Ground-state bootstrap of three planar rotors with ferromagnetic coupling

The angles φⱼ have period 2π, and nⱼ = −i ∂/∂φⱼ has no cut-off. H = n₁² + n₂² + n₃² + V, with
  V = −6 cos(φ₁ − φ₃) − 6 cos(φ₂ − φ₃) + 2 cos 3φ₁ − 6 cos 3φ₂.
Bound the ground energy E₀ on both sides.

Bounds are rounded outwards (lower ones down, upper ones up). Gaps and growth factors come from the printed numbers.

The ground state is invariant under (φ₁, φ₂, φ₃) → (−φ₁, −φ₂, −φ₃). For an angle θ, write i[H, θ] = 2κm with [θ, m] = i, and V′ = i[m, V]. The stationarity of m sin tθ is the recursion 2κt⟨m cos tθ m⟩ = ⟨V′ sin tθ⟩ − ½κt³⟨cos tθ⟩. For instance, at t = 1:
  θ = 3φ₁: κ = 9, m = (1/3)n₁, V′ = 2 sin(φ₁ − φ₃) − 2 sin 3φ₁
    ⟨m cos θ m⟩ = (−2 − 9⟨cos 3φ₁⟩ + 2⟨cos(2φ₁ + φ₃)⟩ − 2⟨cos(4φ₁ − φ₃)⟩ + 2⟨cos 6φ₁⟩)/36
  θ = φ₁ − φ₃: κ = 2, m = 0.5n₁ − 0.5n₃, V′ = 6 sin(φ₁ − φ₃) + 3 sin(φ₂ − φ₃) − 3 sin 3φ₁
    ⟨m cos θ m⟩ = 0.75 − 0.25⟨cos(φ₁ − φ₃)⟩ + 0.375⟨cos(φ₁ − φ₂)⟩ − 0.375⟨cos(2φ₁ + φ₃)⟩ − 0.75⟨cos(2φ₁ − 2φ₃)⟩ − 0.375⟨cos(φ₁ + φ₂ − 2φ₃)⟩ + 0.375⟨cos(4φ₁ − φ₃)⟩
  θ = 3φ₂: κ = 9, m = (1/3)n₂, V′ = 2 sin(φ₂ − φ₃) + 6 sin 3φ₂
    ⟨m cos θ m⟩ = (6 − 9⟨cos 3φ₂⟩ + 2⟨cos(2φ₂ + φ₃)⟩ − 2⟨cos(4φ₂ − φ₃)⟩ − 6⟨cos 6φ₂⟩)/36

For a real periodic F, H is the local energy ε = (H exp F)/exp F plus a positive form in the operators ∂ⱼ − ∂ⱼF. Take
  F = 0.9 cos(φ₁ − φ₃) + 0.7 cos(φ₂ − φ₃) − 0.2 cos 3φ₁ + 0.4 cos 3φ₂
  ∂₁F = −0.9 sin(φ₁ − φ₃) + 0.6 sin 3φ₁
  ∂₂F = −0.7 sin(φ₂ − φ₃) − 1.2 sin 3φ₂
  ∂₃F = 0.9 sin(φ₁ − φ₃) + 0.7 sin(φ₂ − φ₃)
  ε = −2.2 − 4.2 cos(φ₁ − φ₃) − 0.63 cos(φ₁ − φ₂) − 4.6 cos(φ₂ − φ₃) + 0.2 cos 3φ₁ + 0.54 cos(2φ₁ + φ₃) − 2.4 cos 3φ₂ − 0.84 cos(2φ₂ + φ₃) + 0.81 cos(2φ₁ − 2φ₃) + 0.63 cos(φ₁ + φ₂ − 2φ₃) + 0.49 cos(2φ₂ − 2φ₃) − 0.54 cos(4φ₁ − φ₃) + 0.84 cos(4φ₂ − φ₃) + 0.18 cos 6φ₁ + 0.72 cos 6φ₂
A sum of squares proves ε ≥ −11.7, so E₀ ≥ −11.7.

At level L, an operator O combines products of up to L of V's exponentials, and of up to L − 1 with one nⱼ. Every state has ⟨O†O⟩ ≥ 0, and the ground state is stationary and has ⟨O†[H, O]⟩ ≥ 0 too. The least and greatest ⟨H⟩ that they allow bound E₀, by exactly checked semidefinite duals. The gap is from the lower bound to the best trial energy, relative to the zero-point energy, E₀ − min V ≈ 9.05.

L | operators | lower, from ⟨O†O⟩ alone | lower | upper | gap | seconds
1 | 12 | −11.59 | −11.09 | none | 0.16 | 0.1
2 | 68 | −9.76 | −9.672 | −1.12 | 0.0057 | 14

Trial states give E₀ ≤ −8.99 (a product state) and E₀ ≤ −9.620 (all |nⱼ| ≤ 13). With constraints left out at level 2:

restriction | lower | distance from the best trial energy grows by
no new operator uses 3φ₁ | −10.25 | ×12
no new operator uses φ₁ − φ₃ | −10.27 | ×13
no new operator uses 3φ₂ | −10.45 | ×16

The constraints bound other means too. The last two columns are uncertified.

mean of | certified at level 2, with ⟨H⟩ ≤ the trial energy | an optimum of ⟨O†O⟩ ≥ 0 at level 1 | product state
cos(φ₁ − φ₃) | [0.766, 0.789] | 0.83 | 0.72
cos(φ₂ − φ₃) | [0.790, 0.815] | 0.84 | 0.81
cos 3φ₁ | [−0.24, −0.12] | −0.49 | −0.17
cos 3φ₂ | [0.509, 0.588] | 0.61 | 0.58

The harmonic approximation min V + ½Σω, with min V ≈ −18.674 and ω ≈ 4.04, 6.92, 10.91, gives −7.739, which is provably too high.